Second-order bounds on the occupation of 14a in sulfamide

Sulfamide, H₄N₂O₂S, has the SMILES NS(N)(=O)=O, whose order numbers its heavy atoms. The conformer taken has these (x, y, z) in Å and their images under (x, y) → (−x, −y): N1 (−1.12, −0.55, 0.53), S2 (0, 0, −0.55), O4 (0.67, −1.06, −1.27), H on N1 (−2.03, −0.62, 0.07), H on N1 (−0.85, −1.44, 0.95). Ĥ is the Coulomb Hamiltonian of 32 electrons (18 more are frozen) in 17 orbitals: 6a² 5b² 7a² 6b² 8a² 7b² 9a² 8b² 10a² 9b² 11a² 10b² 12a² 11b² 13a² 12b² of Hartree–Fock (RHF) in cc-pVDZ, and the lowest of the 8 virtual combinations closest to the STO-3G space. Its rounded integrals define a finite-basis problem, not the continuum one. Energies are in Eh, with totals counted from E(RHF) = −658.402 Eh. The Fock levels are 6a −1.485 (40% on S2), 5b −1.350, 7a −1.244, 6b −1.208, 8a −0.876 (23% on S2), 7b −0.750, 9a −0.729 (26% on H), 8b −0.696, 10a −0.686, 9b −0.629, 11a −0.541, 10b −0.529, 12a −0.505, 11b −0.474, 13a −0.470, 12b −0.440 and 14a 0.383 (37% on S2). Percentages are uncertified weights of orbitals on atoms (all H together) and, below, of vectors in excitations i → a of the RHF determinant (only the largest are listed).

ψ is the lowest of 81 ¹A states (in C₂), and A is the occupation of 14a, the number of electrons in that orbital. Operators are projected on these states. Enclose ⟨A⟩ in ψ with a width quadratic in the error of the trial states φ: the normalized Møller–Plesset wavefunctions through a given order. A sharp floor under the second level may be used. Bounds are rounded outwards. Widths are taken from the printed bounds; other table entries, intermediate steps and diagnostics use unrounded values.

As exceptions, shares of the width and ratios quoted in the text come from the printed numbers. The bound s on the sine of φ's angle to ψ is rounded up.

The one-electron matrix of A has the rounded eigenvalues 0 (×16), 1. Filling the unrounded ones from either end with 16 pairs gives A₋ = 0 ≤ A ≤ A₊ = 2. The second ¹A level (86% 13a → 14a), rounded down, is β = 0.532. A verified Cholesky factorization of Ĥ − β plus a rank-one term proves that only ψ lies below it (this step needs the whole matrix, and is not timed below). Let E and a be the means in φ, r = (Ĥ − E)φ, σ = ‖r‖ and f = (A − a)φ. By Temple and Eckart, the sine of φ's angle to ψ is at most s = σ/√(σ² + (β − E)²).

For x ⊥ φ, subtracting [Ĥ, |x⟩⟨φ| − |φ⟩⟨x|] from A leaves ⟨A⟩ unchanged since ψ is an eigenstate (the hypervirial theorem). In φ, the mean becomes a′ = a − 2⟨r, x⟩ and the spread ρ = ‖f − Kx‖, where K is Ĥ − E projected off φ. Splitting ψ along and across φ then puts ⟨A⟩ between a′ ∓ 2sρ + s²(A∓ − a′ ∓ 2σ‖x‖), and solving Kx ≈ f removes the term linear in s.

Order 2 has E = −0.0084 and σ = 0.005813, so s = 0.005813/√(0.005813² + 0.5404²) ≈ 0.0108. It has a = 0.008104, ‖f‖ = 0.1270 and ⟨r, f⟩ = −0.000586. On f, K has mean 1.9333 and root mean square 2.0172, so the best multiple is x = (1.9333/2.0172²) f = 0.475 f, with ρ = 0.1270×√(1 − (1.9333/2.0172)²) ≈ 0.0362. With x minimizing ρ among m vectors f, Kf, …:
m | ms | ρ | ‖x‖ | a′ | 2sρ | lower | upper
0 | – | 0.127 | 0 | 0.008104 | 0.00273 | 0.0053 | 0.0111
1 | 0.3 | 0.0362 | 0.0604 | 0.008661 | 0.000779 | 0.0078 | 0.0097
2 | 1 | 0.0119 | 0.0718 | 0.008827 | 0.000256 | 0.00857 | 0.00932
4 | 2 | 0.00160 | 0.0749 | 0.008869 | 3.44×10⁻⁵ | 0.00883 | 0.00914
8 | 2 | 5.78×10⁻⁵ | 0.0751 | 0.008874 | 1.24×10⁻⁶ | 0.00887 | 0.00911

At m = 8 the bounds are 0.008874 − 1.24×10⁻⁶ − 0.000116×(0.009 + 0.00087) and 0.008874 + 1.24×10⁻⁶ + 0.000116×(1.991 + 0.00087). The two terms in ρ are then 1.0% of the width, against 94% at m = 0. The last x is 7.7% 10b² → 14a², 6.9% 12a 13a → 14a² and 5.0% 12a² → 14a², and its largest contributions to a′ − a are 5.3×10⁻⁵ (10b² → 14a²), 4.8×10⁻⁵ (10b 11b → 14a²) and 4.5×10⁻⁵ (8b 10b → 14a²).

Diagonalization gives 0.008908, from which these errors are counted. Each row uses the first m within 15% of its best width, and the last column divides its width by 0.00891, the distance from RHF's 0 to the uncertified true 0.00891 (A₋ or A₊ marks a bound no better than that):
φ | dimension | σ | s | error of a | of the last a′ | width at m = 0 | m used | lower | upper | relative width
RHF | 1 | 0.132 | 0.241 | −0.0089 | −0.0089 | 0.12 | 0 | A₋ | 0.12 | 13
order 1 | 81 | 0.0242 | 0.0449 | −0.0029 | −0.00042 | 0.020 | 4 | 0.0083 | 0.0126 | 0.48
order 2 | 81 | 0.00581 | 0.0108 | −0.00080 | −3.4×10⁻⁵ | 0.0058 | 8 | 0.00887 | 0.00911 | 0.027
order 3 | 81 | 0.00170 | 0.00315 | −0.00022 | −3.5×10⁻⁶ | 0.0018 | 8 | 0.008903 | 0.008925 | 0.0025

For RHF the commutator gains less than 15%. From order 1 to order 3, s falls 14-fold, the plain width 11-fold and the corrected one 200-fold. The largest changes of occupation from RHF are 14a +0.009 (uncertified).